Weighted clusters for the spin-1 bilinear-biquadratic model on the kagome lattice with fully connected hexagons, J = (−1, −1, −1), b = 4

Spins 1 sit on the infinite kagome lattice with fully connected hexagons. Its 2D cell has three sites (A1 to A3), and A2(0,−1) is A2 shifted by (0,−1) cells. Each cell's 15 bonds form three symmetry classes:
class 1, J₁ = −1: A1–A2, A1–A2(0,−1), A1–A3, A1–A3(1,−1), A2–A3, A2–A3(1,0) (making a connected net)
class 2, J₂ = −1: A1–A2(−1,0), A1–A2(1,−1), A1–A3(1,0), A1–A3(0,−1), A2–A3(0,1), A2–A3(1,−1) (second neighbours, making separate nets)
class 3, J₃ = −1: A1–A1(1,0), A2–A2(1,−1), A3–A3(0,1) (diameters of the hexagons, making chains)
H = Σ J [Sᵢ·Sⱼ + b (Sᵢ·Sⱼ)²] counts each bond once, with b = 4 and ħ = 1. Bound the ground-state energy per site, e.

Bounds are rounded outwards (lower ones down, upper ones up), and a tiny safety margin can shift even round values. Gaps and percentages come from the printed numbers.

Let c₁, c₂, c₃ be the means of ⟨S·S⟩ over each class and q₁, q₂, q₃ those of ⟨(S·S)²⟩ over each class. Then e = −2c₁ − 2c₂ − c₃ − 8q₁ − 8q₂ − 4q₃. One bond has S·S = −2, −1, 1 at total spin 0, 1, 2, with levels −14, −3, −5. Term by term, e ≥ −5 × 14 = −70.0000.

Any state bounds e from above. These repeat a unit along the given cell vectors, perhaps with commuting or disjoint gates on top, so that interval arithmetic can evaluate them on the infinite lattice.
optimized unit | repeated by | e ≤
three unentangled spins | (1,0) (0,1) | −40 + 10⁻⁶
one 9-site cluster | (1,1) (1,−2) | −40.7443
one 9-site cluster joined by three 3-site gates | (1,1) (1,−2) | −41.0965

For Anderson's cluster bound, spread one cell's total couplings, −6 for c₁, −6 for c₂, −3 for c₃, −24 for q₁, −24 for q₂ and −12 for q₃, over the matching terms in a cluster, to make an operator W. Averaged over its symmetry copies, ⟨W⟩ = 3e in the ground state, so e ≥ λ/3 for its lowest eigenvalue λ. The weights can be tuned, and other terms added with weights that cancel over equivalent places, since neither changes that average. These are six of 49 clusters tried with tuned weights, each the best trade-off of bound and simplicity in its size range, except V, picked as a weaker contrast:
I, a tetrahedron: A1, A3, A2(−1,0), A3(0,−1)
II, a 5-site simplex: A1, A3, A1(−1,0), A2(−1,0), A3(0,−1)
III, a 6-site simplex with one of its 24 neighbours: A1, A3, A1(−1,0), A2(−1,0), A2(0,−1), A3(0,−1), A2(−1,−1)
IV, a 5-site simplex with three of its 22 neighbours: A1, A3, A1(−1,0), A2(−1,0), A3(0,−1), A2(0,−1), A3(−1,1), A1(−2,1)
V, a class-3 bond with six of its 14 neighbours: A1, A1(1,0), A1(−1,0), A1(2,0), A3, A2(1,0), A2(0,−1), A3(2,−1)
VI, a 5-site simplex with four of its 22 neighbours: A1, A3, A1(−1,0), A2(−1,0), A3(0,−1), A2(0,−1), A2(−2,1), A3(−1,1), A1(−2,1)

The table has certified lower bounds on e, with the number of free weights in brackets. The gap is from a row's best bound to the best trial state's energy, relative to 14.4298, that state's depth below the infinite-temperature energy −80/3.
cluster | sites | bonds by class | equal weights | tuned weights | added pair terms | added four-site terms | gap | seconds
I | 4 | 2+3+1 | −50.0001 | −50.0001 (2) | none free | none free | 62% | <0.1
II | 5 | 4+4+2 | −46.0001 | −46.0001 (6) | none free | −46.0001 (7) | 34% | 0.1
III | 7 | 8+6+3 | −44.8804 | −44.4107 (14) | none free | −44.4102 (33) | 23% | 0.7
IV | 8 | 6+9+3 | −45.8430 | −44.2858 (16) | none free | −44.2858 (36) | 22% | 2
V | 8 | 4+6+3 | −48.6783 | −46.9025 (4) | none free | none free | 40% | 0.7
VI | 9 | 8+9+4 | −44.8873 | −43.6558 (20) | −43.6504 (24) | not run | 18% | 7
On VI, tuned weights close 32% of the gap from −44.8873 and added pair terms 0.14%. The 7 sites of III beat the 8 of V by 2.4923.

Number the sites of II from 1 to 5. Equal weights put −1.5 for c₁ on 1–2, 2–4, 3–4, 3–5; −1.5 for c₂ on 1–4, 1–5, 2–3, 4–5; −1.5 for c₃ on 1–3, 2–5; −6 for q₁ on 1–2, 2–4, 3–4, 3–5; −6 for q₂ on 1–4, 1–5, 2–3, 4–5; −6 for q₃ on 1–3, 2–5. For total Sᶻ = 0, 1, 2, 3, 4, W's lowest levels are −138.0000, −138.0000, −115.5000, −115.5000, −75.0000, and no other sector goes below the least of them. Interval Cholesky factorization proves W ≥ −138.0001, so e ≥ −46.0001.

The best lower bound is the table's entry for VI with added pair terms, whose certificate isn't printed. So −43.6504 ≤ e ≤ −41.0965, which is 1.0965 to 3.6504 below the unentangled state's −40.
uncertified mean | optimum of cluster VI | best trial state | difference × coefficient in e
c₁ | −0.3512 | −0.1278 | −0.4468
c₂ | −0.2108 | −0.1175 | −0.1866
c₃ | −0.1860 | −0.1171 | −0.0689
q₁ | 2.3435 | 2.0959 | 1.9808
q₂ | 2.1942 | 2.0792 | 0.9200
q₃ | 2.1646 | 2.0760 | 0.3544
The last column adds up to 2.5529, which differs from cluster VI's gap of 2.5539 owing to rounding.

Retuning cluster IV, without added terms, at other values of b gives these bounds, beside some of its uncertified means:
b | e ≥ | q₁ | q₂ | q₃
1 | −10.0001 | 1.78 | 1.78 | 1.78
2 | −21.4286 | 2.29 | 2.29 | 2.29
3 | −32.8572 | 2.29 | 2.29 | 2.29
5 | −55.7143 | 2.29 | 2.29 | 2.29
6 | −67.1429 | 2.29 | 2.29 | 2.29
8 | −90.0001 | 2.29 | 2.29 | 2.29
Used as a trial state at another b, the original ground state has energy e + (−2q₁ − 2q₂ − q₃)(b − 4), which can't be below that row's bound. Since e ≤ −41.0965, b = 8 gives 2q₁ + 2q₂ + q₃ ≤ (−90.0001 + 41.0965)/(−4) ≤ 12.226 and b = 1 gives 2q₁ + 2q₂ + q₃ ≥ (−10.0001 + 41.0965)/3 ≥ 10.365.